Free energy of a spin-3/2 Heisenberg cluster of six sites

Quantum spins a, b, c, d, e, f of size 3/2 have H = ΣJ S·S′ = a·b + a·f + c·d + d·e − 2 (b·c + b·f + c·e + e·f). With ħ and Boltzmann's constant 1, bound F = −T ln Z at T = 3.

Bounds are rounded outwards (lower ones down, upper ones up), and the gaps between them come from the printed numbers.

There are 4⁶ = 4096 states. With X = S(S + 1) = 15/4, the means mₙ of Hⁿ over them are m₁ = 0, m₂ = ΣJ²XX′/3 = (4×(15/4)² + 4×4×(15/4)²)/3 = 375/4 and, with two triangles, abf and cde, m₃ = (2/3)ΣΠ(JX) − ΣJ³XX′/6 = (2/3)(−2×3375/32) − (−1575/4)/6 = −75. Exact integer traces give the next ones as 828405/32, −525675/8, 1365092025/128, −3409876155/64.

Adding angular momenta, a·(b + f) ≥ −6, −2 c·(b + e) ≥ −9, −2 f·(b + e) ≥ −9 and d·(c + e) ≥ −6, so H ≥ −30. Likewise a·(b + f) ≤ 9/2, −2 c·(b + e) ≤ 12, −2 f·(b + e) ≤ 12 and d·(c + e) ≤ 9/2, so H ≤ 33.

Z/4096 is the mean over the spectrum of φ(x) = exp(−(1/3)x), whose derivatives alternate in sign. A Gauss, Radau or Lobatto rule replaces the spectrum by a few weighted nodes with the same first K moments. It fixes none, one or both of those two ends as nodes, and the others are the roots of an orthogonal polynomial. By Hermite's remainder it overestimates Z if it has a node at −30, and otherwise underestimates it.
K = 2: Radau gives (5/53) φ(−30) + (48/53) φ(25/8) ≈ 2078 + 0.3, so F ≥ −47.872.
   Radau gives 0.92074 φ(−125/44) + (125/1577) φ(33) ≈ 2.3736 + 1×10⁻⁶, so F ≤ −27.546.
K = 3: Lobatto gives 0.05580 φ(−30) + 0.9044 φ(95/239) + 0.03984 φ(33) ≈ 1229 + 1 + 7×10⁻⁷, so F ≥ −46.298.
   Gauss, from the roots of 20x² + 16x − 1875, gives 0.47936 φ((−4 − √9391)/10) + 0.5206 φ((−4 + √9391)/10) ≈ 13.850 + 0.024, so F ≤ −32.843.
K = 4: Radau, from the roots of 41720x² − 257416x − 3002525, gives 0.02150 φ(−30) + 0.6207 φ(−5.942) + 0.3578 φ(12.11) ≈ 473.6 + 4.5 + 0.006, so F ≥ −43.463.
   Radau, from the roots of 272440x² + 1817308x − 20997625, gives 0.3418470 φ(−12.72653) + 0.6446 φ(6.056) + 0.01354 φ(33) ≈ 23.779 + 0.086 + 2×10⁻⁷, so F ≤ −34.470.
K = 5: Lobatto, from the roots of x² − 0.6402x − 74.17, gives 0.014675 φ(−30) + 0.4955 φ(−8.298) + 0.4826 φ(8.938) + 0.007228 φ(33) ≈ 323.2 + 7.9 + 0.02 + 1×10⁻⁷, so F ≥ −42.361.
   Gauss, from the roots of x³ + 2.2284x² − 274.35x − 133.91, gives 0.15246 φ(−17.483) + 0.65788 φ(−0.4866) + 0.18966 φ(15.74) ≈ 51.77 + 0.77 + 0.001, so F ≤ −36.838.
K = 6: Radau, from the roots of x³ − 7.080x² − 216.9x + 536.0, gives 0.007701 φ(−30) + 0.2643 φ(−12.92) + 0.6016 φ(2.351) + 0.1264 φ(17.65) ≈ 169.6 + 19.6 + 0.3 + 0.0004, so F ≥ −40.687.
   Radau, from the roots of x³ + 9.26938x² − 227.385x − 676.577, gives 0.106784 φ(−19.2541) + 0.6057 φ(−2.758) + 0.2844 φ(12.74) + 0.003102 φ(33) ≈ 65.44 + 1.52 + 0.004 + 5×10⁻⁸, so F ≤ −37.565.

Twenty traces took 18 s. Gaps are relative to −T ln 4096 − F, which is 14.1 at the last row's midpoint, and some odd K are skipped.
K | F ≥ | F ≤ | gap
6 | −40.687 | −37.565 | 22%
7 | −40.111 | −38.442 | 12%
8 | −39.438 | −38.682 | 5.4%
9 | −39.269 | −38.931 | 2.4%
10 | −39.114 | −38.986 | 0.91%
12 | −39.059 | −39.043 | 0.11%
14 | −39.0525 | −39.0511 | 0.0099%
16 | −39.051913 | −39.051815 | 0.00070%
18 | −39.0518710 | −39.0518654 | 4.0×10⁻⁵%
For the lower bound at K = 6, the bond-by-bond floor −33 gives −41.742, and the floor −29.03 from a certified diagonalization gives −40.377.

The susceptibility has χT = tr M²e^(−H/T)/Z, with M = ΣSᶻ. The same rules bound that trace, on the spectrum weighted by M², and it is divided by the opposite bound on Z. The mean of M² over all states is ΣX/3 = 15/2, that of M²H is (2/9)ΣJXX′ = −25/2, and higher powers of H give 1375/2, −56585/16, 11459075/64, −92002785/64. With K = 12:
T | F ≥ | F ≤ | χT ≥ | χT ≤
12 | −103.788 | −103.787 | 8.413 | 8.414
6 | −57.803 | −57.802 | 8.705 | 8.706
3 | −39.06 | −39.04 | 7.40 | 7.48
3/2 | −32.92 | −32.45 | 3.86 | 7.42
3/4 | −31.29 | −29.69 | 0.38 | 42.35